Ising model on the pyrochlore lattice: how to share the energy among clusters

The infinite pyrochlore lattice has sites (0,0,0), (1,1,0), (1,0,1), (0,1,1), repeated with periods (2,2,0), (2,0,2) and (0,2,2), with metric R² = x² + y² + z². Each site has a spin σ = ±1, and H = Σ J σᵢσⱼ − Σ h σᵢ, counting each pair once, with couplings labelled by symmetry class.

class | R² | example | pairs per site
1 | 2 | (0,0,0) to (1,1,0) | 3
2 | 6 | (0,0,0) to (2,−1,1) | 6
3 | 8 | (0,0,0) to (−2,2,0), no site at its midpoint | 3
3′ | 8 | (0,0,0) to (2,2,0), a site at its midpoint | 3

Bound the ground-state energy per site, E₀, for (J₁, J₂, J₃, J₃′, h) = (10, −1, 2, 1, 25), (5, 4, −1, −1, 31) and (6, 2, −1, 1, 7).

With spatial averages M = ⟨σ⟩ and C = ⟨σᵢσⱼ⟩, the energy per site is E = 3J₁C₁ + 6J₂C₂ + 3J₃C₃ + 3J₃′C₃′ − hM. If a cluster's energy ε averages to E over its symmetry images, then E₀ ≥ min ε. Equal shares divide each coefficient by the number of such terms in the cluster. Optimized shares, from a linear program, move weight between terms that are congruent under the lattice's symmetries. Consistent marginals also allow differences of congruent products that are not in H, which average to zero too. Every bound is checked exactly on all states. The clusters need not be nested, and a site's letter also stands for its value.

sites | cluster | terms in M, C₁, C₂, C₃, C₃′ | states up to symmetry
4 | a (0,0,0), b (2,2,0), c (0,1,1), d (2,0,2) | 4, 1, 2, 1, 2 | 12
7 | a (0,0,0), b (1,1,0), c (2,2,0), d (1,0,1), e (0,1,1), f (2,0,2), g (0,2,2) | 7, 9, 6, 3, 3 | 40
8 | a (2,1,−1), b (0,0,0), c (1,1,0), d (2,2,0), e (2,−1,1), f (1,0,1), g (0,1,1), k (2,0,2) | 8, 12, 8, 2, 4 | 84
10 | a (2,1,−1), b (1,2,−1), c (0,0,0), d (1,1,0), e (2,2,0), f (2,−1,1), g (1,0,1), k (0,1,1), l (1,−1,2), m (2,0,2) | 10, 18, 12, 2, 6 | 312
12 | a (2,0,−2), b (3,0,−1), c (2,1,−1), d (2,−2,0), e (3,−1,0), f (0,0,0), g (4,0,0), k (1,1,0), l (2,2,0), m (2,−1,1), o (1,0,1), p (2,0,2) | 12, 18, 18, 9, 6 | 414

The 7-site cluster can be checked by hand. The table below lists its states up to symmetry, with their sums of the terms in M, C₁, C₂, C₃, C₃′, and their energies.
For (10, −1, 2, 1, 25), equal shares for (M, C₁, C₂, C₃, C₃′) are (−25/7, 10/3, −1, 2, 1), which gives ε₁ ≥ −488/21. Adding (65/28)(c + f + g) − (87/56)(b + d + e) − (129/56)a − (37/12)(bc + df + eg) + (37/24)(bd + be + de) + (37/24)(ab + ad + ae), which averages to 0, gives ε₁′ ≥ −31/2.
For (5, 4, −1, −1, 31), equal shares are (−31/7, 5/3, 4, −1, −1), which gives ε₂ ≥ −276/7. Adding (65/168)(c + f + g) − (577/336)(b + d + e) + (447/112)a − (17/24)(bc + df + eg) + (9/4)(bd + be + de) − (37/24)(ab + ad + ae) + (47/16)bde − (47/48)(abd + abe + ade), which averages to 0, gives ε₂′ ≥ −43/2.
For (6, 2, −1, 1, 7), equal shares are (−1, 2, 2, −1, 1), which gives ε₃ ≥ −19. Adding (1/4)(c + f + g) − (3/8)(b + d + e) + (3/8)a − (7/4)(bc + df + eg) + (5/4)(bd + be + de) + (1/2)(ab + ad + ae) + (3/8)bde − (1/8)(abd + abe + ade), which averages to 0, gives ε₃′ ≥ −11.

abcdefg | sums of its terms | 21ε₁ | 2ε₁′ | 21ε₂ | 6ε₂′ | ε₃ | ε₃′
+++++++ | 7, 9, 6, 3, 3 | 168 | 16 | 42 | 12 | 23 | 23
++++++− | 5, 7, 2, −1, 1 | 52 | 8 | −52 | −11 | 15 | 18
+++++−− | 3, 5, −2, −1, −1 | 104 | 16 | −230 | −58 | 3 | 9
++++−++ | 5, 1, 2, 3, 3 | −158 | −15 | −388 | −129 | 1 | −1
++++−+− | 3, 3, −2, −1, 1 | 6 | −21 | −342 | −129 | 1 | −5
++++−−+ | 3, −1, 2, −1, 1 | −358 | −31 | −146 | −56 | 1 | 2
++++−−− | 1, 1, −2, −1, −1 | −26 | −21 | −184 | −80 | −3 | −6
+++−−++ | 3, −3, −2, 3, 3 | −204 | −7 | −678 | −129 | −13 | −11
+++−−+− | 1, −1, −2, −1, 1 | −124 | −21 | −296 | −33 | −5 | −7
+++−−−− | −1, 1, −2, −1, −1 | 124 | −19 | 2 | 39 | −1 | −7
++−++−− | 1, 3, −6, 3, −3 | 324 | 40 | −492 | −129 | −13 | −4
++−+−−+ | 1, −3, 2, −1, −1 | −390 | −31 | 12 | −7 | −3 | 1
++−+−−− | −1, −1, −2, 3, −3 | 110 | −5 | −110 | −55 | −11 | −11
++−−−++ | 1, −5, 2, −1, 1 | −488 | −31 | −100 | 40 | −5 | 0
++−−−+− | −1, −3, 2, −1, −1 | −240 | −29 | 198 | 112 | −1 | 0
++−−−−− | −3, −1, 2, 3, −3 | 176 | −11 | 412 | 160 | −1 | −4
+−+−−++ | 1, −3, −6, 3, 3 | 30 | 40 | −828 | −129 | −19 | −10
+−+−−+− | −1, −1, −2, −1, 1 | 26 | 18 | −110 | 63 | −3 | 2
+−+−−−− | −3, 1, 2, −1, −1 | 190 | 12 | 524 | 231 | 9 | 10
+−−−−−− | −5, 3, 6, 3, −3 | 522 | 22 | 1074 | 375 | 17 | 14
−++++++ | 5, 3, 6, 3, −3 | −228 | −31 | 144 | 84 | 7 | 4
−+++++− | 3, 1, 2, −1, −1 | −260 | −31 | −34 | 37 | 3 | 3
−++++−− | 1, −1, −2, −1, 1 | −124 | −15 | −296 | −34 | −5 | −2
−+++−++ | 3, −1, 2, 3, −3 | −274 | −23 | −146 | −101 | −7 | −11
−+++−+− | 1, 1, −2, −1, −1 | −26 | −21 | −184 | −125 | −3 | −11
−+++−−+ | 1, −3, 2, −1, −1 | −390 | −31 | 12 | −52 | −3 | −4
−+++−−− | −1, −1, −2, −1, 1 | 26 | −13 | −110 | −100 | −3 | −8
−++−−++ | 1, −1, −2, 3, −3 | −40 | 24 | −296 | −98 | −13 | −11
−++−−+− | −1, 1, −2, −1, −1 | 124 | 18 | 2 | −26 | −1 | −3
−++−−−− | −3, 3, −2, −1, 1 | 456 | 28 | 216 | 22 | 7 | 1
−+−++−− | −1, −3, −6, 3, 3 | 180 | 17 | −642 | −129 | −17 | −11
−+−+−−+ | −1, −5, 2, −1, 1 | −338 | −23 | 86 | −27 | −3 | −1
−+−+−−− | −3, −3, −2, 3, 3 | 246 | 11 | −120 | −99 | −7 | −9
−+−−−++ | −1, −3, 2, −1, −1 | −240 | 8 | 198 | 47 | −1 | 4
−+−−−+− | −3, −1, 2, −1, 1 | 92 | 18 | 412 | 95 | 7 | 8
−+−−−−− | −5, 1, 2, 3, 3 | 592 | 44 | 542 | 119 | 11 | 8
−−+−−++ | −1, 3, −6, 3, −3 | 474 | 110 | −306 | −48 | −11 | 1
−−+−−+− | −3, 5, −2, −1, −1 | 554 | 96 | 328 | 120 | 9 | 17
−−+−−−− | −5, 7, 2, −1, 1 | 802 | 98 | 878 | 264 | 25 | 29
−−−−−−− | −7, 9, 6, 3, 3 | 1218 | 116 | 1344 | 384 | 37 | 37

For (10, −1, 2, 1, 25), take σ = −1 only at (0,0,0), (3,2,1), (1,3,2), (2,1,3), with periods (4,0,0), (0,4,0), (0,0,4) (16-site cell). Its moments (M, C₁, C₂, C₃, C₃′) are (1/2, 0, 1/2, 0, 0), so E₀ ≤ −31/2. The table gives a lowest state of each cluster under equal shares, and its lower bounds. Gaps, in brackets, are relative to the ordering energy (a uniformly random configuration’s energy minus this one’s), 31/2. An entry “same” repeats the bound to its left.

sites | lowest state | equal | optimized | marginals
4 | −+++ | −91/2 (194%) | −36 (132%) | same
7 | ++−−−++ | −488/21 (50%) | −31/2 | same
8 | +++−+−−+ | −83/4 (34%) | −82/5 (5.8%) | −113/7 (4.1%)
10 | +++−−−−+++ | −24 (55%) | −82/5 (5.8%) | −16 (3.2%)
12 | ++−++−−++−++ | −22 (42%) | −64/3 (38%) | same

So E₀ = −31/2. On 4 sites equal shares pick −+++, which, averaged over the cluster's symmetries, gives ⟨a⟩ = −1 but ⟨b⟩ = 1, although these are congruent. On 8 sites optimized shares still allow ++++−+−− (1/10), +++−+−−+ (2/5), +++−−+−+ (1/10), +++−−−++ (1/5), ++−+−−+− (1/10) and +−+−−+−+ (1/10), which give ⟨bcf⟩ = −1/5 but ⟨acd⟩ = −3/5.

For (5, 4, −1, −1, 31), take σ = −1 only where x − y − z ≡ 2 mod 4 (4-site cell). Its moments are (1/2, 0, 0, 1, 1), so E₀ ≤ −43/2. Gaps, in brackets, are relative to the ordering energy, 43/2.

sites | lowest state | equal | optimized | marginals
4 | ++−+ | −121/2 (181%) | −45 (109%) | same
7 | +−+−−++ | −276/7 (83%) | −22 (2.3%) | −43/2
8 | +−+−+++− | −113/4 (31%) | −219/10 (1.9%) | −43/2
10 | ++−+−++++− | −132/5 (23%) | −43/2 | same
12 | ++−+−++−+−++ | −88/3 (36%) | −43/2 | same

So E₀ = −43/2. On 4 sites equal shares pick ++−+, which gives ⟨c⟩ = −1 but ⟨b⟩ = 1. On 7 sites optimized shares still allow ++++−+− (3/8), +++−−++ (3/16), ++−++−− (1/16), −++−−++ (3/16) and −+−++−− (3/16), which give ⟨abd⟩ = −1/4 but ⟨bde⟩ = 1/4.

For (6, 2, −1, 1, 7), take σ = −1 only where z ≡ 1 mod 2 (4-site cell). Its moments are (0, −1/3, −1/3, 1, 1), so E₀ ≤ −10. Gaps, in brackets, are relative to the ordering energy, 10.

sites | lowest state | equal | optimized | marginals
4 | ++−+ | −67/2 (235%) | −30 (200%) | same
7 | +−+−−++ | −19 (90%) | −89/8 (11%) | −11 (10%)
8 | ++−++−−+ | −55/4 (38%) | −163/16 (1.9%) | −10
10 | ++−−++−−++ | −67/5 (34%) | −10 | same
12 | ++−+−++−+−++ | −37/3 (23%) | −11 (10%) | same

So E₀ = −10.

The linear programs for the two largest clusters took 0.2 s on 10 sites and 0.2 s on 12 sites.